An exciton in a dielectric quantum well

Both carriers lie in the midplane of a slab of width L = 4, with 4 times its surroundings' permittivity, so v = 1/r + 2Σ 0.6ⁿ/√(r² + 16n²) over n ≥ 1. In excitonic units the relative motion in the continuum plane has H = −½∇² + V, with V = −v. Enclose E, the lowest level with angular momentum m = 3.

Bounds are rounded outwards (lower ones down, upper ones up), and coefficients so as to lower each tangent and raise the parabola. Gaps and percentages come from the printed numbers.

On radial functions, with measure r dr, H = −½(d²/dr² + (1/r)d/dr) + 4.5/r² + V. Near 0, v ≈ 1/r + 0.4581, and far out v ≈ 4/r − 240/r³. Since V ≥ −4/r, the Coulomb level with no nodes, n = 7/2, gives E ≥ −4²/(2·3.5²) = −32/49. V is convex in 1/r, so it lies above its tangent at r = 6.4, −0.1395 − 1.973/r. Hence E ≥ −0.1395 − 1.973²/(2·3.5²) ≥ −0.2984. V is concave in r², so it lies below the parabola −0.5486 + 0.002634r² that touches at r = 7.4. Its frequency is ω = √0.005268, so E ≤ −0.5486 + 4ω ≤ −0.2582.

The positive function ψ = r³ (r + 5.3)^(2.491) exp(−0.76r) has
  Hψ/ψ = V − 0.2888 + 1.015/r + 3.53816/(r + 5.3) − 1.8570405/(r + 5.3)².
Interval arithmetic shows that this exceeds −0.29 everywhere, so by Barta's theorem E does too.
Some values, each from the unrounded v:
r | r·v | V | tangent | parabola | Hψ/ψ
0.2 | 1.09 | −5.46 | −10.0 | −0.548 | −0.0896
0.7 | 1.32 | −1.88 | −2.96 | −0.547 | −0.182
2 | 1.85 | −0.923 | −1.13 | −0.538 | −0.255
4 | 2.43 | −0.608 | −0.633 | −0.506 | −0.284
5 | 2.64 | −0.528 | −0.534 | −0.483 | −0.288
7 | 2.94 | −0.421 | −0.421 | −0.420 | −0.289
10 | 3.24 | −0.324 | −0.337 | −0.285 | −0.288
20 | 3.66 | −0.183 | −0.238 | 0.505 | −0.284
40 | 3.88 | −0.0970 | −0.189 | 3.67 | −0.283

Temple's E ≥ ⟨H⟩ − variance/(ρ − ⟨H⟩) needs a floor ρ under all but one level of m = 3. The tangent at r = 8.6, with n = 9/2, gives −0.0945 − 2.306²/(2·4.5²) ≥ −0.2258. That is used as ρ. The trial φ = r³ (1 + (131/350)r)exp(−0.66r) has Hφ = r³ (2273/4375 − (142659/1750000)r)exp(−0.66r) + (V + 1/r)φ, so ⟨H⟩ ≈ 0.152696 − 0.440043 = −0.287347, the first term being kinetic, with variance 6.08e-5. Subtracting 6.08e-5/0.0615 gives E ≥ −0.2884.

Lehmann's and Ritz's bounds from r³ (1 + (α − 2/7)r)exp(−αr), with a geometric sequence of α chosen afresh in each row. The moments (uncertified) are Ritz's, and the variance is that of the mixture with the highest Temple bound. Gaps are relative to the binding at the best upper bound.
functions | first α | ratio | ⟨r⟩ | ⟨v⟩ | variance | lower | upper | gap/binding | seconds, given the α
1 | 0.66 | – | 7.14 | 0.440 | 6.1e-5 | −0.28834 | −0.28734 | 0.0035 | 0.006
2 | 0.46 | 1.3 | 7.24 | 0.434 | 3.9e-5 | −0.28787 | −0.28730 | 0.0020 | 0.008
3 | 0.54 | 1.3 | 7.12 | 0.439 | 2.6e-6 | −0.287560 | −0.287525 | 1.2e-4 | 0.01
5 | 0.5 | 1.2 | 7.12 | 0.439 | 1.2e-8 | −0.28753222 | −0.28753204 | 6.3e-7 | 0.01

So −0.28753222 ≤ E ≤ −0.28753204. Half of the variance comes from r < 2.9 with one function, and from r < 13 with 5. Relative to the binding energy, the earlier lower bounds fall short of the best upper one by 127% (Coulomb), 3.8% (tangent) and 0.86% (Barta).

Some low levels:
m, level | tangent | parabola | lower | upper
0, 1 | −2.462 | −0.947 | −2.45451 | −2.45450
1, 1 | −0.643 | −0.501 | −0.62083 | −0.62082
0, 2 | −0.643 | −0.348 | −0.60584 | −0.60583
2, 1 | −0.4132 | −0.348 | −0.39573 | −0.39572
1, 2 | −0.4132 | −0.2582 | −0.36686 | −0.36685
0, 3 | −0.4132 | −0.1985 | −0.35568 | −0.35567
So 2p lies at least 0.0149 below 2s, with which 1/r makes it degenerate. The first two s levels' upper bounds give binding energies in the ratio 4.1, against 9 for 1/r.